Building Bazley's bound for ¹Σ⁺, ³Σ⁺ and ³Π in BeHeH⁵⁺ (line, R = 0.6 bohr)

Two electrons move in the continuum around fixed nuclei: Be, He and H lie on a line in that order, with spacing R, where R = 0.6. In atomic units Ĥ = h₁ + h₂ + 1/r₁₂, with h = −∇²/2 − 4/r_Be − 2/r_He − 1/r_H. Energies omit the nuclear repulsion, 2/0.6 + 8/0.6 + 4/1.2 = 20. The point group is C∞v, of whose rotations about the z axis only multiples of 45° are used to sort the states. In each of the sectors ¹Σ⁺ (totally symmetric), ³Σ⁺ and ³Π (transforming like x), the levels are E₀ ≤ E₁ ≤ …, with each multiplet counted once. Which configurations carry the lower bound on E₀?

Bounds are rounded outwards (lower ones down, upper ones up). Gaps and percentages come from the printed numbers.

The states of h below −1.96 are counted by the eigenvalues above 1 of its Birman–Schwinger kernel. Expanding that in 1518 Sturmians, with a bound on the rest, shows that eigenvalue number 15 is at most 0.943, so there are only 14: 6×σ + 3×π + δ. Gaussian orbitals |i⟩ approximate those, and 5×σ + 3×π + δ more, marked °, allow for correlation. Bounds on their residuals prove h ≥ Σ eᵢ|i⟩⟨i| − 1.96(1 − P), where P projects on all 27. These are the main ones used below, with their radius about the centre of charge, their mean inverse distance from each kind of centre (which shows where they sit) and their e:

orbital | √⟨r²⟩ | ⟨1/r_Be⟩ | ⟨1/r_He⟩ | ⟨1/r_H⟩ | e
1σ | 0.491 | 3.86 | 1.99 | 0.94 | −12.415
2σ | 0.742 | 1.73 | 2.35 | 1.69 | −7.047
1π | 0.996 | 1.28 | 1.22 | 0.86 | −4.835
3σ | 1.35 | 1.14 | 0.99 | 0.73 | −4.173
4σ | 1.5 | 0.98 | 1.01 | 1.25 | −3.240
2π | 1.6 | 0.78 | 0.79 | 0.79 | −2.761
3π | 2.2 | 0.63 | 0.62 | 0.50 | −2.332
6σ | 2.7 | 0.57 | 0.53 | 0.43 | −2.085
7σ° | 1.8 | 0.87 | 1.17 | 1.09 | −1.565
4π° | 1.8 | 1.27 | 0.83 | 0.63 | −0.945
9σ° | 1.5 | 2.11 | 1.72 | 0.88 | 0.033
6π° | 0.84 | 2.14 | 1.63 | 1.02 | 1.630
11σ° | 0.78 | 4.46 | 2.05 | 1.48 | 4.400

Without repulsion a configuration has its bare energy, the sum of its e. A state with an electron outside P is only known to lie above −12.415 − 1.96 = −14.375, a ceiling on every bound from these orbitals. Bazley's projection restores part of the repulsion: by Cauchy–Schwarz, 1/r₁₂ is at least the operator that is (Q r₁₂ Q)⁻¹ on a set Q of configurations and 0 elsewhere, so that replacement lowers every level. A bound is set either by an eigenvalue of the matrix inside Q or by something left outside. Q starts from the lowest configuration. Each later step adds the lowest one outside if that holds the bound down, and otherwise the one that gains most at that step. The first few give a certificate: with their bare energies D on a diagonal and a rounded matrix M ≥ Q r₁₂ Q, completing squares in D + M⁻¹ − x leaves as many negative ones as there are eigenvalues below x. That is done with the exact M⁻¹ and shown rounded, without terms under 0.0005, and rounding M and x can leave it a little below the table's row for the same configurations. The conclusions use each table's last row, and not these short certificates.

¹Σ⁺ has 11·12/2 (σ⊗σ) + 6·7/2 (π⊗π) + 2·3/2 (δ⊗δ) = 90 configurations. From above, 256 correlated Gaussians give −22.5112, which leaves 2.3188 to recover from bare (1σ)².

added to Q | its bare energy | bound set by | E₀ ≥ | recovered
(1σ)² | −12.415 − 12.415 = −24.830 | Q's matrix | −23.010 | 78.5%
1σ 3σ | −12.415 − 4.173 = −16.588 | Q's matrix | −22.966 | 80.4%
1σ 9σ° | −12.415 + 0.033 = −12.382 | Q's matrix | −22.930 | 81.9%
1σ 6σ | −12.415 − 2.085 = −14.500 | Q's matrix | −22.895 | 83.4%
1σ 2σ | −12.415 − 7.047 = −19.462 | Q's matrix | −22.872 | 84.4%
(2σ)² | −7.047 − 7.047 = −14.094 | Q's matrix | −22.857 | 85.1%
1σ 11σ° | −12.415 + 4.400 = −8.015 | Q's matrix | −22.845 | 85.6%
all 90 |  | Q's matrix | −22.667 | 93.3%

For the first three, with x = −22.937:

rows of M | rows of M⁻¹, to four decimals | diagonal of D + M⁻¹ − x
0.551  −0.135  −0.088 | 1.9050  0.2421  0.1928 | 0.0120
−0.135  1.251  −0.237 | 0.2421  0.8621  0.1933 | 7.2111
−0.088  −0.237  1.167 | 0.1928  0.1933  0.9107 | 11.4657

The quadratic form is about 11.466(v₃ + 0.017v₁ + 0.017v₂)² + 7.208(v₂ + 0.033v₁)² + 0.0008v₁². Outside Q nothing is below 1σ 2σ at −19.462, so E₀ ≥ −22.937, against the table's −22.930.

³Σ⁺ has 11·10/2 (σ⊗σ) + 6·5/2 (π⊗π) + 2·1/2 (δ⊗δ) = 71 configurations. From above, 256 correlated Gaussians give −18.2785, which leaves 1.1835 to recover from bare 1σ 2σ.

added to Q | its bare energy | bound set by | E₀ ≥ | recovered
1σ 2σ | −12.415 − 7.047 = −19.462 | Q's matrix | −18.418 | 88.2%
1σ 4σ | −12.415 − 3.240 = −15.655 | Q's matrix | −18.399 | 89.8%
2σ 3σ | −7.047 − 4.173 = −11.220 | Q's matrix | −18.384 | 91.1%
1σ 7σ° | −12.415 − 1.565 = −13.980 | Q's matrix | −18.375 | 91.8%
2σ 9σ° | −7.047 + 0.033 = −7.014 | Q's matrix | −18.366 | 92.6%
2σ 6σ | −7.047 − 2.085 = −9.132 | Q's matrix | −18.359 | 93.2%
1σ 11σ° | −12.415 + 4.400 = −8.015 | Q's matrix | −18.352 | 93.8%
all 71 |  | Q's matrix | −18.294 | 98.7%

For the first three, with x = −18.385:

rows of M | rows of M⁻¹, to four decimals | diagonal of D + M⁻¹ − x
0.958  −0.178  −0.156 | 1.0834  0.1214  0.1044 | 0.0064
−0.178  1.528  0.070 | 0.1214  0.6694  −0.0182 | 3.3994
−0.156  0.070  1.537 | 0.1044  −0.0182  0.6620 | 7.8270

The quadratic form is about 7.827(v₃ + 0.013v₁ − 0.002v₂)² + 3.399(v₂ + 0.036v₁)² + 0.0007v₁². Outside Q nothing is below 1σ 3σ at −16.588, so E₀ ≥ −18.385, against the table's −18.384.

³Π has 11·6 (σ⊗π) + 6·2 (π⊗δ) = 78 configurations. From above, 256 correlated Gaussians give −16.1719, which leaves 1.0781 to recover from bare 1σ 1π.

added to Q | its bare energy | bound set by | E₀ ≥ | recovered
1σ 1π | −12.415 − 4.835 = −17.250 | Q's matrix | −16.301 | 88.0%
1σ 3π | −12.415 − 2.332 = −14.747 | Q's matrix | −16.279 | 90.1%
1σ 4π° | −12.415 − 0.945 = −13.360 | Q's matrix | −16.263 | 91.5%
1σ 6π° | −12.415 + 1.630 = −10.785 | Q's matrix | −16.253 | 92.5%
1π 3σ | −4.835 − 4.173 = −9.008 | Q's matrix | −16.243 | 93.4%
1σ 2π | −12.415 − 2.761 = −15.176 | Q's matrix | −16.237 | 94.0%
1π 9σ° | −4.835 + 0.033 = −4.802 | Q's matrix | −16.234 | 94.2%
all 78 |  | Q's matrix | −16.187 | 98.6%

For the first three, with x = −16.264:

rows of M | rows of M⁻¹, to four decimals | diagonal of D + M⁻¹ − x
1.054  −0.260  −0.125 | 1.0018  0.1524  0.1303 | 0.0158
−0.260  2.119  −0.479 | 0.1524  0.5313  0.1798 | 2.0483
−0.125  −0.479  1.521 | 0.1303  0.1798  0.7248 | 3.6288

The quadratic form is about 3.629(v₃ + 0.036v₁ + 0.050v₂)² + 2.039(v₂ + 0.072v₁)² + 0.0007v₁². Outside Q nothing is below 1σ 2π at −15.176, so E₀ ≥ −16.264, against the table's −16.263.

Taking out of the full Q every configuration with an orbital of one symmetry lowers the bounds by:

orbitals | ¹Σ⁺ | ³Σ⁺ | ³Π
σ | 2.163 (to bare (1σ)²) | 1.168 (to bare 1σ 2σ) | 1.063 (to bare 1σ 1π)
π | 0.063 | 0.011 | 1.063 (to bare 1σ 1π)
δ | 0.001 | under 0.001 | 0.012

The full bounds took 15 s. In the vector that attains each (uncertified), the slack comes from the projected repulsion and from replacing h by e. Those two parts reach from the unrounded bound up to that vector's own true energy, and so need not add up to the gap to the Gaussians' upper bound. That gap is also given relative to the ionization energy (the ion's ground energy, from a separate trial function, less this level's upper bound: −12.414 + 22.511 = 10.097 for ¹Σ⁺, −12.414 + 18.278 = 5.864 for ³Σ⁺, −12.414 + 16.171 = 3.757 for ³Π).

sector | leading weights | true − projected repulsion | ⟨h₁ + h₂⟩ − bare | gap
¹Σ⁺ | (1σ)² 0.990, 1σ 2σ 0.0046, 1σ 3σ 0.0022 | 2.2408 − 2.0799 = 0.1609 | 0.0079 | 0.1558 (1.5%)
³Σ⁺ | 1σ 2σ 0.994, 1σ 4σ 0.0025, 1σ 3σ 0.0012 | 1.1528 − 1.1395 = 0.0133 | 0.0041 | 0.0155 (0.26%)
³Π | 1σ 1π 0.986, 1σ 3π 0.0082, 1σ 2π 0.0023 | 1.0341 − 1.0211 = 0.0130 | 0.0053 | 0.0151 (0.40%)